⁵⁰Cr in the s1/2–d3/2–f7/2 shell model with a surface delta force, spin 2

⁵⁰Cr is modelled as ten protons and twelve neutrons outside an inert ²⁸Si core, in the finite basis of the orbits 1s1/2, 0d3/2 and 0f7/2 at ε = 0, 1.3 and 3.6 MeV. They interact only through the surface delta force −4πA δ(Ω₁₂), with all radial integrals set to 1 and A = 0.5 MeV. Bound E, the lowest of the 1,004 levels with spin I = 2 and either parity.

Bounds are rounded outwards (lower ones down, upper ones up). Gaps come from the printed numbers, and each set of other percentages is rounded to sum to 100%, counting any unlisted rest.

Some diagonal elements of the interaction V, in MeV:
d3/2–d3/2, J = 0…3: −1.00, −0.60, −0.20, −0.60
d3/2–f7/2, J = 2…5: −1.71, −0.57, −0.38, −0.73 (T = 0) and 0, −0.19, 0, −0.61 (T = 1)
f7/2–f7/2, J = 0…7: −2.00, −1.05, −0.48, −0.49, −0.23, −0.47, −0.12, −0.82
Between J = 0 pairs in s1/2, d3/2, f7/2, V ≈ [−0.50, −0.71, −1.00; −0.71, −1.00, −1.41; −1.00, −1.41, −2.00].

Average over all determinants of protons (s1/2)² (d3/2)⁴ (f7/2)⁴, neutrons (s1/2)² (d3/2)⁴ (f7/2)⁶. Pair counts times means of the unrounded V, isospin 0 then 1, are 3·(−0.5000) + 3·(−0.5000) for s1/2–s1/2, 8·(−0.7500) + 24·(−0.2500) for s1/2–d3/2, 10·(−0.7500) + 30·(−0.2500) for s1/2–f7/2, 10·(−0.6000) + 18·(−0.3333) for d3/2–d3/2, 20·(−0.7500) + 60·(−0.2500) for d3/2–f7/2 and 13.5·(−0.6667) + 31.5·(−0.2857) for f7/2–f7/2. With Σε = 46.4, this centroid, taken without regard to spin, is −43.60.

H is the sum over 231 pairs of V + (ε₁ + ε₂)/21, whose lowest eigenvalues, with their (J, T), are at least −3.274 (0⁺, 1), −2.085 (1⁺, 0), −1.481 (2⁻, 0), −1.147 (4⁻, 0), −0.894 (2⁺, 1), −0.810 (1⁺, 0), −0.795 (3⁻, 0), −0.601 (3⁺, 0), −0.576 (3⁻, 1) and −0.539 (2⁺, 0). So E ≥ 231·(−3.274) ≥ −756.30. By Yang's bound one pair state holds at most 22·8/(2·28) = 22/7 pairs, so filling the multiplets gives E ≥ (66/7)·(−3.274) + (66/7)·(−2.085) + (110/7)·(−1.481) + (198/7)·(−1.147) + (330/7)·(−0.894) + (66/7)·(−0.810) + 22·(−0.795) + 22·(−0.601) + 66·(−0.576) + (11/7)·(−0.539) ≥ −225.61.

Minimizing ⟨H⟩ over two-body density matrices that obey necessary conditions gives a lower bound. Coupled to good angular momentum, the matrix has 47 entries, with ⟨I²⟩ = 6 (which fixes the spin only on average) and ⟨T²⟩ ≥ 2. D, Q and G require ⟨O†O⟩ ≥ 0 for O = aa, a†a† and a†a, and T1 and T2 require ⟨O†O + OO†⟩ ≥ 0 for a†a†a† and a†a†a, in blocks labelled by the rank, parity and isospin of O. Where a row's optimum clearly violates a block not yet imposed, one is named. The last row gives up isospin averaging, to fix exactly Z = 10 valence protons.
conditions | blocks, largest size | E ≥ | gap | violated eigenvalue | time
D | 18, 4 | −510.23 | 9957% | G(1⁺, 0): −29 | 30 ms
DQ | 36, 4 | −71.05 | 492% | G(1⁺, 0): −0.69 | 50 ms
DG | 42, 5 | −55.68 | 160% | Q(3⁻, 0): −0.34 | 70 ms
DQG | 60, 5 | −52.11 | 83% | T2(9/2⁻, 1/2): −0.084 | 80 ms
+T1 | 93, 13 | −52.11 | 83% | T2(9/2⁻, 1/2): −0.084 | 0.2 s
+T2 | 132, 38 | −50.50 | 49% | – | 0.7 s
+sharp Z | 144, 76 | −50.02 | 38% | – | 5 s
From above, diagonalization in the better parity sector (3,880 states, 1 s) gives −48.24. So −50.02 ≤ E ≤ −48.24 MeV, with the lower bound from the +sharp Z row, whose own certificate isn't printed. Gaps to that upper bound are shares of 4.64 MeV, the trial state's gain below the centroid.

In the trial state, the DQG certificate's squares make up its gap of 3.87 MeV (G 78%, Q 22%). Of its 24 G blocks, these matter most. Listed, from unrounded values, are the lowest eigenvalue at the DQ optimum, the MeV lost if the block is dropped, its squares' value in the trial state, and the main transitions in its leading square.
block | eigenvalue | loss | value | transitions
(3⁺, 0) | −0.69 | 1.7 | 0.80 | 97% f7/2→f7/2
(5⁺, 0) | −0.36 | 0.96 | 0.91 | 100% f7/2→f7/2
(1⁺, 0) | −0.69 | 0.49 | 0.14 | 84% d3/2→d3/2, 8% f7/2→f7/2, 5% d3/2→s1/2
(3⁻, 0) | −0.52 | 0.41 | 0.19 | 63% f7/2→s1/2, 17% f7/2→d3/2, 13% s1/2→f7/2
(1⁺, 1) | −0.44 | 0.38 | 0.73 | 39% f7/2→f7/2, 24% d3/2→d3/2, 19% d3/2→s1/2
(5⁻, 0) | −0.52 | 0.089 | 0.09 | 73% f7/2→d3/2, 27% d3/2→f7/2
(7⁺, 0) | −0.37 | 0.018 | 0.09 | 100% f7/2→f7/2
(2⁺, 0) | −0.66 | 0.014 | 0.02 | 65% d3/2→s1/2, 35% s1/2→d3/2

The orbits' occupations (uncertified), and the number of pairs in the fullest J = 0 isotriplet:
optimum | s1/2 | d3/2 | f7/2 | pairs
DQ | 3.37 | 6.62 | 12.01 | 11.76
DQG | 3.80 | 7.25 | 10.95 | 4.12
+T1 | 3.80 | 7.25 | 10.95 | 4.12
+T2 | 3.83 | 7.35 | 10.83 | 3.87
diagonalization | 3.89 | 7.64 | 10.46 | 3.24

The lowest level of each of these spins, with the same H, has these two lower bounds and upper bound:
I | DQG | +T2, proton number fixed exactly | E ≤
0 | −52.23 | −50.18 | −49.95
2 | −52.11 | −50.02 | −48.24
4 | −51.81 | −49.65 | −47.59
6 | −51.31 | −49.03 | −47.56
8 | −50.61 | −48.10 | −46.04
10 | −49.68 | −46.82 | −45.13
These figures can't order I = 2 against I = 0. Above the I = 0 level, I = 4 lies at 0.30 to 2.59, I = 6 lies at 0.92 to 2.62 and I = 8 lies at 1.85 to 4.14 MeV, and I = 10 lies above it too. A mixture of the I = 0 and 10 trial states has the same ⟨I²⟩ as I = 2 and an energy of at most −49.68, so no further positivity condition could lift that spin's bound above that energy.